Building the Kantorovich potential of three electrons on 10 sites of a triangular lattice

A finite lattice model has three electrons, at most one per site. Along two unit vectors at 60°, the sites are A (2,0), B (1,1), C (2,1), D (3,1), E (0,2), F (1,2), G (2,2), H (2,3), J (0,4), K (1,4):

    A
   B C D
  E F G
       H
    J K

The Coulomb pair energy 100/r is rounded to w = 100, 58, 50, 38, 33, 29, 28 at squared distances r² = 1, 3, 4, 7, 9, 12, 13. The mean occupations are ρ = A 0.2, B 0.2, C 0.6, D 0.2, E 0.2, F 0.3, G 0.2, H 0.2, J 0.6, K 0.3. A plan is a mixture of configurations (lists of occupied sites) with these means, and V is the least mean repulsion of any plan. No quantum state with these occupations has less.

The pair energies are
    B   C   D   E   F   G   H  J   K
A 100 100  58  50  58  50  33 29  28
B     100  50 100 100  58  38 38  33
C         100  58 100 100  50 38  38
D              38  58 100  58 33  38
E                 100  50  38 50  38
F                     100  58 58  50
G                         100 50  58
H                             58 100
J                                100

Given any potential u on the sites, call a configuration's repulsion minus its sum of u its net energy. If c is the lowest of the 120 net energies, averaging gives V ≥ c + Σ u_i ρ_i. Start from the Hartree potential Σ_{j≠i} w_ij ρ_j, rounded: u = A 161, B 192, C 166, D 169, E 161, F 205, G 209, H 166, J 122, K 157. The lowest is BGK, with c = 149 − 192 − 209 − 157 = −409, so V ≥ −409 + 493 = 84.

If every lowest configuration has at most k electrons in a set S, but ρ(S) > k, raising u on S by δ gains δ(ρ(S) − k), until a fuller configuration ties. Each step scans many sets for an S with a large gain. It lists the configurations that are lowest, then one that ties with them soonest and its present net energy.
1. S = CEJ has ρ = 1.4 but gets none from BGK. AEG has 1 there, at 150 − 161 − 161 − 209 = −381, so δ = 28. Now u = (161, 192, 194, 169, 189, 205, 209, 166, 150, 157), c = −409, V ≥ 123.2.
2. S = ACDFJ has ρ = 1.9 but gets at most 1 from AEG, BGK, EGK. DFJ has 3 there, at 149 − 169 − 205 − 150 = −375, so δ = 34/2 = 17. Now u = (178, 192, 211, 186, 189, 222, 209, 166, 167, 157), c = −426, V ≥ 138.5.
3. S = BCFHJK has ρ = 2.2 but gets at most 2 from AEG, DFJ. CFJ has 3 there, at 196 − 211 − 222 − 167 = −404, so δ = 22. Now u = (178, 214, 233, 186, 189, 244, 209, 188, 189, 179), c = −470, V ≥ 142.9.
4. S = ACDG has ρ = 1.2 but gets 1 from CFJ, DFJ. AGJ has 2 there, at 129 − 178 − 209 − 189 = −447, so δ = 23. Now u = (201, 214, 256, 209, 189, 244, 232, 188, 189, 179), c = −493, V ≥ 147.5.
5. S = BHK has ρ = 0.7 but gets none from AGJ, CFJ, DFJ. BDJ has 1 there, at 121 − 214 − 209 − 189 = −491, so δ = 2. Now u = (201, 216, 256, 209, 189, 244, 232, 190, 189, 181), c = −493, V ≥ 148.9.
6. S = H has ρ = 0.2 but gets none from AGJ, BDJ, CFJ, CFK, DFJ. CEH has 1 there, at 146 − 256 − 189 − 190 = −489, so δ = 4. Now u = (201, 216, 256, 209, 189, 244, 232, 194, 189, 181), c = −493, V ≥ 149.7.
7. S = EJK has ρ = 1.1 but gets 1 from AGJ, BDJ, CEH, CFJ, CFK, CHJ, DFJ. CEK has 2 there, at 134 − 256 − 189 − 181 = −492, so δ = 1. Now u = (201, 216, 256, 209, 190, 244, 232, 194, 190, 182), c = −494, V ≥ 149.8.

The lowest configurations can now be mixed into ρ, and such a plan attains the bound:
probability | configuration | repulsion | sum of u
0.2 | AGJ | 50 + 29 + 50 = 129 | 623
0.2 | BDJ | 50 + 38 + 33 = 121 | 615
0.2 | CFK | 100 + 38 + 50 = 188 | 682
0.1 | CEH | 58 + 50 + 38 = 146 | 640
0.1 | CEK | 58 + 38 + 38 = 134 | 628
0.1 | CFJ | 100 + 38 + 58 = 196 | 690
0.1 | CHJ | 50 + 38 + 58 = 146 | 640
Hence V = 0.2·129 + 0.2·121 + 0.2·188 + 0.1·146 + 0.1·134 + 0.1·196 + 0.1·146 = 149.8, which is 96.56 below the mean field, Σ_{i<j} w_ij ρ_i ρ_j = 246.36. Relative to that 96.56, the gap was 68% initially, 12% after step 2, 2.4% after step 4 and 0.10% after step 6.

An error in the potential leaves the bound valid, at this price:
change | a lowest configuration | change in c | change in Σ u_i ρ_i | loss
u_C + 5 | CEH | −5 | 3 | 2
u_C − 5 | AGJ | 0 | −3 | 3
u_F + 5 | CFJ | −5 | 1.5 | 3.5
u_F − 5 | AGJ | 0 | −1.5 | 1.5
u_A + 5 | AGJ | −5 | 1 | 4
u_A − 5 | BDJ | 0 | −1 | 1
u_D + 5 | BDJ | −5 | 1 | 4
u_D − 5 | AGJ | 0 | −1 | 1